Closed-form bounds for 1,4-diphenylbutadiene in the Hubbard model

The molecule is C₁₆H₁₄, with the SMILES C(C=Cc1ccccc1)=Cc1ccccc1. Its 16 carbons, numbered in that order, have one π orbital each, and the 17 bonds are 1–2–…–9, 10–11–…–16, 1–10, 4–9 and 11–16. The Hamiltonian is H = −t Σ hᵢⱼ + U Σ nᵢ↑nᵢ↓, where hᵢⱼ = Σσ (c†ᵢσ cⱼσ + h.c.) hops along a bond. Here t = 1 and U = 12, so energies are in units of t.

We bracket E₀, the lowest energy of this finite lattice model with 16 π electrons, from the bond graph and its spectrum. Working figures are rounded, while bounds come from interval arithmetic.

Bounds are rounded outwards (lower ones down, upper ones up), and working figures to the nearest. Gaps and percentages come from the printed bounds, and a percentage after “at least” is rounded down.

The graph is bipartite, with the eight atoms 1, 3, 5, 7, 9, 11, 13 and 15 on one sublattice and eight on the other, so by Lieb's theorem the ground state has spin 0. Its adjacency matrix A has no zero eigenvalues, and the eigenvalues are ±x, where y = x² solves y⁸ − 17y⁷ + 116y⁶ − 411y⁵ + 821y⁴ − 939y³ + 590y² − 177y + 16 = 0. So x = 2.18291, 2.12269, 1.66735, 1.34168, 1 (three times) and 0.38589. Dropping the repulsion gives E₀ ≥ −2Σx ≥ −21.402.

At half filling the repulsion equals 6Σ(nᵢ − 1)². Shared equally among each atom's bonds, it leaves 17 dimers, whose lowest states are singlets at w/2 − √(w²/4 + 4), with w the mean of 12/degree over the two ends.

degrees | bonds | w | energy ≥
2 and 2 | 11 | 6 | −0.6056
2 and 3 | 6 | 5 | −0.7016

These add up to −10.8712. Give each atom all of its repulsion and half of each hop. Its d neighbours act as one orbital with hopping √d/2, so that star's lowest energy is 3 − √(9 + d). With 14 of degree 2 and two of degree 3, E₀ ≥ −14×0.3167 − 2×0.4642 = −5.3622.

Langer and Mattis's bound splits H − 48 by spin, into two copies of Tσ + 3Σsᵢ(nᵢσ − ½), where Tσ is one spin's hopping and sᵢ = 2nᵢ,−σ − 1 = ±1 is conserved. With s the diagonal matrix of those signs, each is at least −½tr√(A² + 9 − 3(As + sA)). Changing sign on one sublattice reverses only the last term, so by concavity it can be dropped:
E₀ ≥ 48 − tr√(A² + 9) ≈ 48 − 2(3.7101 + 3.6750 + 3.4322 + 3.2864 + 3×3.1623 + 3.0247) = −5.2306, and the certified bound is E₀ ≥ −5.231.

For upper bounds, let the two spins fill the negative levels of −A with opposite staggered potentials ±Δ. At Δ = 5.8, with ω = √(x² + Δ²), each eigenvalue ±x contributes −x²/ω to the hopping energy and Δ/ω to the total staggered moment.

x | eigenvalues | ω | x²/ω | Δ/ω
2.18291 | 2 | 6.19718 | 0.76891 | 0.93591
2.12269 | 2 | 6.17623 | 0.72954 | 0.93908
1.66735 | 2 | 6.03490 | 0.46066 | 0.96108
1.34168 | 2 | 5.95316 | 0.30238 | 0.97427
1.00000 | 6 | 5.88558 | 0.16991 | 0.98546
0.38589 | 2 | 5.81282 | 0.02562 | 0.99779

The hopping energy is −5.59368, and the moment per atom is m = 0.970564. Each atom's double occupancy is (1 − mᵢ²)/4, and uneven moments only lower the total, so this spin-density wave's repulsion is at most 48(1 − m²) ≈ 2.78427, and E₀ ≤ −2.809.

A product of singlets puts the six-electron ground state on the hexagons {4, 5, 6, 7, 8, 9} and {11, 12, 13, 14, 15, 16} (at most −1.3998 each) and the two-electron one on 1–10 and 2–3 (6 − √40 = −0.3246 each). The other three bonds average to zero, so E₀ ≤ −3.448.

With the product of singlets, −5.231 ≤ E₀ ≤ −3.448, a gap of 52% of that state's binding energy from separate atoms. A matrix-product state of bond dimension 200 reaches −3.809, so at least 20% of that gap is on the upper side. Redoing the closed-form constructions at other U, with Δ retuned (to 0, the free determinant, for U ≤ 2), gives:

U | E₀ ≥ | ≤ spin-density wave | ≤ product of singlets | gap to the best of these
0.5 | −19.523 | −19.401 | −18.081 | 0.63%
1 | −17.875 | −17.401 | −16.325 | 2.7%
2 | −15.157 | −13.401 | −13.290 | 13%
4 | −11.360 | −7.920 | −8.994 | 26%
8 | −7.269 | −4.170 | −5.040 | 44%
16 | −4.052 | −2.114 | −2.613 | 55%